A bound from hypervirial identities for a quartic potential in three dimensions

(a) A particle in three dimensions has H = −∇² + V with V = r⁴/4 (ħ²/2m = 1). E₀ is its lowest energy with angular momentum ℓ = 1. Bound E₀ from below using only the relations between the moments of an eigenstate.
(b) As in (a), with ℓ = 2.
(c) As in (a), with ℓ = 3.

Bounds are rounded outwards (lower ones down, upper ones up). Gaps and percentages come from the rounded numbers as printed.

(a) Writing ψ = rYf(r), with Y a spherical harmonic, makes f a radial function in 5 dimensions, with ∇²f = f″ + 4f′/r and weight r⁴.

In an eigenstate the commutator of H with rⁿ⁺¹ d/dr averages to zero. Eliminating f′² by the equation of motion leaves E⟨rⁿ⟩ = ⟨rⁿV + rⁿ⁺¹V′/(2n + 2)⟩ − (n(n − 3)(n + 3)/(4(n + 1)))⟨rⁿ⁻²⟩. A combination of these reads E⟨w⟩ = ⟨wU⟩, and if its weight w(r) is positive then E ≥ inf U.

Here
  n = 2: E⟨r²⟩ = ⟨5r⁶/12 + 5/6⟩
The weight w = r² gives wU = 5r⁶/12 + 5/6, and
  r²(U − 5/4) = 5r⁶/12 − 5r²/4 + 5/6 = (r² − 1)²(5r²/12 + 5/6) ≥ 0
so E₀ ≥ 5/4 = 1.25.

Add
  n = 4: E⟨r⁴⟩ = ⟨7r⁸/20 − 7r²/5⟩
  n = 6: E⟨r⁶⟩ = ⟨9r¹⁰/28 − 81r⁴/14⟩
The weight w = r⁶ − 7r⁴ + 14r² = r²(r² − 7/2)² + 7r²/4 gives wU = 9r¹⁰/28 − 49r⁸/20 + 35r⁶/6 − 81r⁴/14 + 49r²/5 + 35/3, and
  r²(r⁴ − 7r² + 14)(U − 12/5) = 9r¹⁰/28 − 49r⁸/20 + 103r⁶/30 + 771r⁴/70 − 119r²/5 + 35/3 = (r² − 1)²[(r² − 4)²(9r²/28 + 35/48) + 59r⁴/1680 + 79r²/420] + 3r⁴/20 + r²/28 ≥ 0
so E₀ ≥ 12/5 = 2.4.

Upper bound. The mean energy of any trial state is at least E₀. The state f = e^(−ar²/2) has ⟨rⁿ⁺²⟩/⟨rⁿ⟩ = (n + 5)/(2a), and kinetic energy 5a/2. So ⟨H⟩ = 5a/2 + 35/(16a²), which has a minimum near a = 1.21, and a = 5/4 gives E₀ ≤ 25/8 + 7/5 = 181/40 = 4.525.

So 2.400 ≤ E₀ ≤ 4.525, a gap of 47% of the height above the bottom of the well. Numerically (uncertified) E₀ ≈ 4.4780. On the same scale the lower bounds 1.250 and 2.400 miss it by 72% and 46%, and the upper by 1.0%.

(b) Writing ψ = r²Yf(r), with Y a spherical harmonic, makes f a radial function in 7 dimensions, with ∇²f = f″ + 6f′/r and weight r⁶.

Eliminating f′² by the equation of motion leaves E⟨rⁿ⟩ = ⟨rⁿV + rⁿ⁺¹V′/(2n + 2)⟩ − (n(n − 5)(n + 5)/(4(n + 1)))⟨rⁿ⁻²⟩.

Here
  n = 2: E⟨r²⟩ = ⟨5r⁶/12 + 7/2⟩
The weight w = r² gives wU = 5r⁶/12 + 7/2, and
  r²(U − 16/5) = 5r⁶/12 − 16r²/5 + 7/2 = (r² − 8/5)²(5r²/12 + 4/3) + 13/150 ≥ 0
so E₀ ≥ 16/5 = 3.2.

Add
  n = 4: E⟨r⁴⟩ = ⟨7r⁸/20 + 9r²/5⟩
  n = 6: E⟨r⁶⟩ = ⟨9r¹⁰/28 − 33r⁴/14⟩
The weight w = r⁶ − 25r⁴/3 + 53r²/3 = r²(r² − 25/6)² + 11r²/36 gives wU = 9r¹⁰/28 − 35r⁸/12 + 265r⁶/36 − 33r⁴/14 − 15r² + 371/6, and
  r²(3r⁴ − 25r² + 53)(U − 4) = 27r¹⁰/28 − 35r⁸/4 + 121r⁶/12 + 1301r⁴/14 − 257r² + 371/2 = (r² − 3/2)²[(r² − 9/2)²(27r²/28 + 23/28) + 2(r² − 523/96)² + 647/4608] + (r² − 7/2)² + 59r²/448 + 873/448 ≥ 0
so E₀ ≥ 4.

Upper bound. The state f = e^(−ar²/2) has ⟨rⁿ⁺²⟩/⟨rⁿ⟩ = (n + 7)/(2a), and kinetic energy 7a/2. So ⟨H⟩ = 7a/2 + 63/(16a²), which has a minimum near a = 1.31, and a = 4/3 gives E₀ ≤ 14/3 + 567/256 = 5285/768 < 6.882.

So 4.000 ≤ E₀ ≤ 6.882, a gap of 42% of the height above the bottom of the well. Numerically (uncertified) E₀ ≈ 6.8303. On the same scale the lower bounds 3.200 and 4.000 miss it by 53% and 41%, and the upper by 0.76%.

(c) Writing ψ = r³Yf(r), with Y a spherical harmonic, makes f a radial function in 9 dimensions, with ∇²f = f″ + 8f′/r and weight r⁸.

Eliminating f′² by the equation of motion leaves E⟨rⁿ⟩ = ⟨rⁿV + rⁿ⁺¹V′/(2n + 2)⟩ − (n(n − 7)(n + 7)/(4(n + 1)))⟨rⁿ⁻²⟩.

Here
  n = 2: E⟨r²⟩ = ⟨5r⁶/12 + 15/2⟩
The weight w = r² gives wU = 5r⁶/12 + 15/2, and
  r²(U − 16/3) = 5r⁶/12 − 16r²/3 + 15/2 = (r² − 2)²(5r²/12 + 3/2) + (1/6)(r² − 3)² ≥ 0
so E₀ ≥ 16/3 > 5.333.

Upper bound. Take f = φ = √r·e^(−3r²/4), so that f′/φ = 1/(2r) − 3r/2. Averaging over the normalized φ², ⟨rⁿ⁺²⟩/⟨rⁿ⟩ = (n + 10)/3, so ⟨1/r²⟩ = 3/8, ⟨r²⟩ = 10/3 and ⟨r⁴⟩ = 40/3. Then
  kinetic = ⟨9r²/4 − 3/2 + 1/(4r²)⟩ = 15/2 − 3/2 + 3/32 = 195/32
  potential = ⟨r⁴/4⟩ = 10/3
and E₀ ≤ 195/32 + 10/3 = 905/96 < 9.428.

So 5.333 ≤ E₀ ≤ 9.428, a gap of 44% of the height above the bottom of the well. Numerically (uncertified) E₀ ≈ 9.4012. On the same scale the lower bound misses it by 43%, and the upper by 0.29%.